Exactly solvable pieces for the spin-1 Heisenberg model on a bond-depleted dice lattice, J = (1, −1/2, 1/2)

Spins 1 sit on an infinite dice lattice with 1/6 of its bonds removed. Its 2D cell has three sites (A, B, C), and B(1,−1) is B shifted by (1,−1) cells. Each cell's five bonds form three symmetry classes:
class 1, J₁ = 1: A–B, A–B(1,−1) (making chains)
class 2, J₂ = −1/2: A–B(0,−1) (making dimers)
class 3, J₃ = 1/2: A–C, A–C(1,−1) (making chains)
H = Σ J Sᵢ·Sⱼ counts each bond once, with ħ = 1. Bound the ground-state energy per site, e.

Decimal bounds are rounded outwards (lower ones down, upper ones up). Gaps and percentages come from the printed numbers.

Let cₖ be the mean of ⟨S·S⟩ over class k. The classes have 2/3, 1/3 and 2/3 bonds per site, so e = (2/3)c₁ − (1/6)c₂ + (1/3)c₃. An operator inequality on a small piece, averaged over its symmetry copies, constrains c₁, c₂ and c₃ in any state. Minimizing e under such constraints gives a lower bound. A piece's sites are numbered as listed, and a sum of spins shares its letter with its quantum number.

Single bonds allow −2 ≤ c₁, c₂, c₃ ≤ 1, so e ≥ −13/6, with the optimum c = (−2, 1, −2).

Stars.
(a) On the three-arm star {A, B, C, B(1,−1)}, K = S₂+S₃+S₄ and T = S₁+K give S₁·K = (1/2)T(T+1) − (1/2)K(K+1) − 1, with minimum −4 at (K, T) = (3, 2) (next −3 at (2, 1), then −2 at (1, 0)). Its bonds 1–2, 1–4 (class 1) and 1–3 (class 3) give 2c₁ + c₃ ≥ −4, which the last optimum's −6 violates.
By c₂ ≤ 1 and (a), e = (1/6)(−c₂) + (1/3)(2c₁ + c₃) ≥ −1/6 − 4/3 = −3/2, now at c = (−3/2, 1, −1).

Complete multipartite pieces.
(b) On the square {A, A(1,−1), B(1,−1), C(1,−1)} (opposite corners first), K = S₁+S₂, L = S₃+S₄ and T = K+L give K·L = (1/2)T(T+1) − (1/2)L(L+1) − (1/2)K(K+1), with minimum −6 at (K, L, T) = (2, 2, 0) (next −5 at (2, 2, 1)). Its bonds 1–3, 2–3 (class 1) and 1–4, 2–4 (class 3) give 2c₁ + 2c₃ ≥ −6, which the last optimum's −5 satisfies.
They gain nothing, as c = (−3/2, 1, −1) still satisfies the one inequality kept for these pieces.

Trial states give upper bounds.
Put B and C down and A up, reversing with each step along the first or second axis. Then 2 of 2, 0 of 1 and 2 of 2 bonds are antiparallel, so c = (−1, 1, −1) and e ≤ −7/6 < −1.1666.
On each antiparallel bond, with i up and j down, now apply exp(−2iθ SˣᵢSʸⱼ), and write s = sin θ, u = cos θ. These gates commute, and a partner of spin S shortens a site's mean spin by u^(2S). Summing 2S over a site's partners gives m = 8 (A) and 4 (B, C). With g = uᵐ⁻¹, a gated bond's ⟨S·S⟩ is multiplied by gᵢgⱼ + s(gᵢ + gⱼ), and any other's by u^(2S) for each partner that its ends don't share:
  c₁ = −u¹⁰ − su³ − su⁷
  c₂ = u¹²
  c₃ = −u¹⁰ − su³ − su⁷
At s = 0.15, c ≈ (−1.1759, 0.8724, −1.1759) and e ≤ −1.3213.

Each row keeps the pieces above it, except in the last column. Gaps run from the exact fractions above to the −1.3213 of the gated state, relative to its magnitude.
pieces added | inequalities kept for these pieces (the strongest for each left side) | e ≥ | gap | e ≥ from these and single bonds
single bonds | 6 | −2.1667 | 64% | −2.1667
stars | 13 | −1.5000 | 14% | −1.5000
complete multipartite pieces | 1 | −1.5000 | 14% | −1.8334
The last column also rests on:
  for complete multipartite pieces, e = (1/3)c₁ + (1/6)(−c₂) + (1/6)(2c₁ + 2c₃) ≥ −2/3 − 1/6 − 1 = −11/6
Of the inequalities kept in all rows together, twelve aren't printed above, as no bound in the table needs them.

So −1.5000 ≤ e ≤ −1.3213. The gated state leaves slack 0.1276 in c₂ ≤ 1 and 0.4723 in (a). Multiplied by 1/6 and 1/3, that is 12% and 88% of the gap of 0.1787. With e ≤ −1.3213, the inequalities above force c₁ ≤ −0.731; c₂ ≥ −0.073; c₃ ≤ 0.537.